A local average in the attractive lattice gas on a two-dimensional net with coordination 4 and 6

The infinite net has sites A and B in each cell (x,y). The bonds are A–A(1,0), A–B, A–B(0,−1), B–B(1,0), B–B(0,1) and their translates, where a bare letter means cell 0. Each site holds n = 0 or 1 particles. The Boltzmann weight has a factor 2^(nᵢnⱼ) for each bond and (1/3)^nᵢ for each site. Bound ⟨nᵢ⟩ on site A, averaged over the lattice's symmetries, in any periodic Gibbs state.

Bounds are rounded outwards (lower ones down, upper ones up), and the gaps between them come from the printed numbers.

Averaging over lattice symmetries keeps a state Gibbs. In a Gibbs state any finite set of free sites has Boltzmann probabilities given its boundary (the Dobrushin–Lanford–Ruelle equations), but the boundary's distribution is unknown. So any quantity's average lies between its least and greatest conditional mean, and terms that average to zero by symmetry may be added to it first. The tables give these conditional means, with one boundary state for each distinct row of means, and in each ⟨X⟩ is the wanted average.

Let site 0 = A be free, with the boundary 1 = A(1,0), 2 = A(−1,0), 3 = B, 4 = B(0,−1). Take X = n₀ and Y = (n₁ + n₂)/2. By symmetry ⟨X⟩ = ⟨Y⟩.
boundary | odds 0:1 | X | Y | X + (3/7)(X − Y) | X + (2/7)(X − Y)
0000 | 3:1 | 1/4 | 0 | 5/14 | 0.321
0001 | 3:2 | 2/5 | 0 | 0.571 | 0.514
0011 | 3:4 | 4/7 | 0 | 0.816 | 0.735
0100 | 3:2 | 2/5 | 1/2 | 5/14 | 0.371
0101 | 3:4 | 4/7 | 1/2 | 0.602 | 0.592
0111 | 3:8 | 8/11 | 1/2 | 0.825 | 0.792
1100 | 3:4 | 4/7 | 1 | 0.388 | 0.449
1101 | 3:8 | 8/11 | 1 | 0.610 | 0.649
1111 | 3:16 | 16/19 | 1 | 0.774 | 106/133
X + (3/7)(X − Y) is least at 0000 and 0100, so ⟨X⟩ ≥ 5/14. X + (2/7)(X − Y) is greatest at 1111, so ⟨X⟩ ≤ 106/133.

Let sites 0 = B(0,−1) and 1 = A be free, with the boundary 2 = A(0,−1), 3 = B(1,−1), 4 = B(−1,−1), 5 = B, 6 = B(0,−2), 7 = A(1,0), 8 = A(−1,0). Take X = n₁, Y = (n₇ + n₈)/2, V = n₀ and W = n₅. By symmetry ⟨X⟩ = ⟨Y⟩ and ⟨V⟩ = ⟨W⟩.
boundary | odds 00:01:10:11 | X | Y | V | W | X + (1/2)(X − Y) + (6/19)(V − W) | X + (3/10)(X − Y) + (1/6)(V − W)
0000000 | 9:3:3:2 | 5/17 | 0 | 5/17 | 0 | 0.534 | 0.431
0000001 | 9:6:3:4 | 5/11 | 1/2 | 7/22 | 0 | 445/836 | 0.494
0000011 | 9:12:3:8 | 5/8 | 1 | 11/32 | 0 | 0.546 | 0.570
0000100 | 9:3:6:4 | 7/22 | 0 | 5/11 | 0 | 0.621 | 0.489
0000101 | 9:6:6:8 | 14/29 | 1/2 | 14/29 | 0 | 0.627 | 0.558
0000111 | 9:12:6:16 | 28/43 | 1 | 22/43 | 0 | 0.638 | 0.632
0001000 | 9:6:6:8 | 14/29 | 0 | 14/29 | 1 | 0.561 | 0.541
0001001 | 9:12:6:16 | 28/43 | 1/2 | 22/43 | 1 | 0.573 | 0.615
0001011 | 9:24:6:32 | 56/71 | 1 | 38/71 | 1 | 0.536 | 0.648
0001100 | 9:6:12:16 | 22/43 | 0 | 28/43 | 1 | 0.657 | 0.607
0001101 | 9:12:12:32 | 44/65 | 1/2 | 44/65 | 1 | 0.663 | 0.676
0001111 | 9:24:12:64 | 88/109 | 1 | 76/109 | 1 | 0.615 | 0.699
0010100 | 9:3:12:8 | 11/32 | 0 | 5/8 | 0 | 0.713 | 0.551
0010101 | 9:6:12:16 | 22/43 | 1/2 | 28/43 | 0 | 0.723 | 0.624
0010111 | 9:12:12:32 | 44/65 | 1 | 44/65 | 0 | 0.729 | 0.693
0011100 | 9:6:24:32 | 38/71 | 0 | 56/71 | 1 | 0.736 | 0.661
0011101 | 9:12:24:64 | 76/109 | 1/2 | 88/109 | 1 | 0.735 | 0.724
0011111 | 9:24:24:128 | 152/185 | 1 | 152/185 | 1 | 0.676 | 0.738
0110100 | 9:3:24:16 | 19/52 | 0 | 10/13 | 0 | 0.791 | 0.603
0110101 | 9:6:24:32 | 38/71 | 1/2 | 56/71 | 0 | 0.802 | 0.677
0110111 | 9:12:24:64 | 76/109 | 1 | 88/109 | 0 | 0.801 | 0.741
0111100 | 9:6:48:64 | 70/127 | 0 | 112/127 | 1 | 0.789 | 0.697
0111101 | 9:12:48:128 | 140/197 | 1/2 | 176/197 | 1 | 0.782 | 0.756
0111111 | 9:24:48:256 | 280/337 | 1 | 304/337 | 1 | 0.715 | 0.764
1110100 | 9:3:48:32 | 35/92 | 0 | 20/23 | 0 | 0.845 | 0.639
1110101 | 9:6:48:64 | 70/127 | 1/2 | 112/127 | 0 | 0.855 | 0.714
1110111 | 9:12:48:128 | 140/197 | 1 | 176/197 | 0 | 0.848 | 0.773
1111100 | 9:6:96:128 | 134/239 | 0 | 224/239 | 1 | 0.821 | 0.718
1111101 | 9:12:96:256 | 268/373 | 1/2 | 352/373 | 1 | 0.810 | 0.775
1111111 | 9:24:96:512 | 536/641 | 1 | 608/641 | 1 | 0.738 | 499/641
X + (1/2)(X − Y) + (6/19)(V − W) is least at 0000001, so ⟨X⟩ ≥ 445/836. X + (3/10)(X − Y) + (1/6)(V − W) is greatest at 1111111, so ⟨X⟩ ≤ 499/641.

Using every such identity gives a linear program for the boundary states' probabilities. Each row below adds one set of free sites, which replaces any that it contains. Gaps are relative to |⟨nᵢ⟩|, which is 0.759 at the last row's midpoint.
region added | unknowns | ⟨nᵢ⟩ ≥ | ⟨nᵢ⟩ ≤ | gap | time
each single site | 39 | 0.716 | 0.772 | 7.4% | 0.03 s
A, A(1,0) | 54 | 0.731 | 0.764 | 4.3% | 0.03 s
B(0,−1), A | 104 | 0.741 | 0.763 | 2.9% | 0.05 s
B, B(0,1) | 280 | 0.751 | 0.762 | 1.4% | 0.1 s
A, A(1,0), A(2,0) | 340 | 0.7529 | 0.7608 | 1.0% | 0.2 s
A, B, A(0,1) | 344 | 0.7530 | 0.7608 | 1.0% | 0.2 s
B(1,−1), A, A(1,0), A(2,0) | 548 | 0.7538 | 0.7604 | 0.87% | 0.8 s
A, B, A(1,0), A(0,1), A(1,1) | 1,008 | 0.7565 | 0.7602 | 0.49% | 5 s
A, B, A(1,0), B(1,0), A(0,1), A(1,1) | 752 | 0.7572 | 0.7601 | 0.38% | 2 s
A, A(1,0), B(1,0), A(2,0), A(0,1), A(1,1), A(2,1) | 1,568 | 0.7581 | 0.7600 | 0.25% | 16 s

In row 6, the range is [0.3424, 0.7992] from one region and its own symmetries alone, [0.7272, 0.7638] with identities between single sites and [0.7523, 0.7610] with those between pairs. The largest shifts, in total variation, that each neighbour alone can cause in a site's distribution sum to as much as 6×6/35 ≈ 1.03, so Dobrushin's criterion does not apply. With the weight 2^(nᵢnⱼ) changed to w^(nᵢnⱼ), row 6 gives [0.3104, 0.3107] at w = 5/4, [0.4197, 0.4204] at w = 3/2, [0.9578, 0.9580] at w = 3 and [0.9950, 0.9951] at w = 5.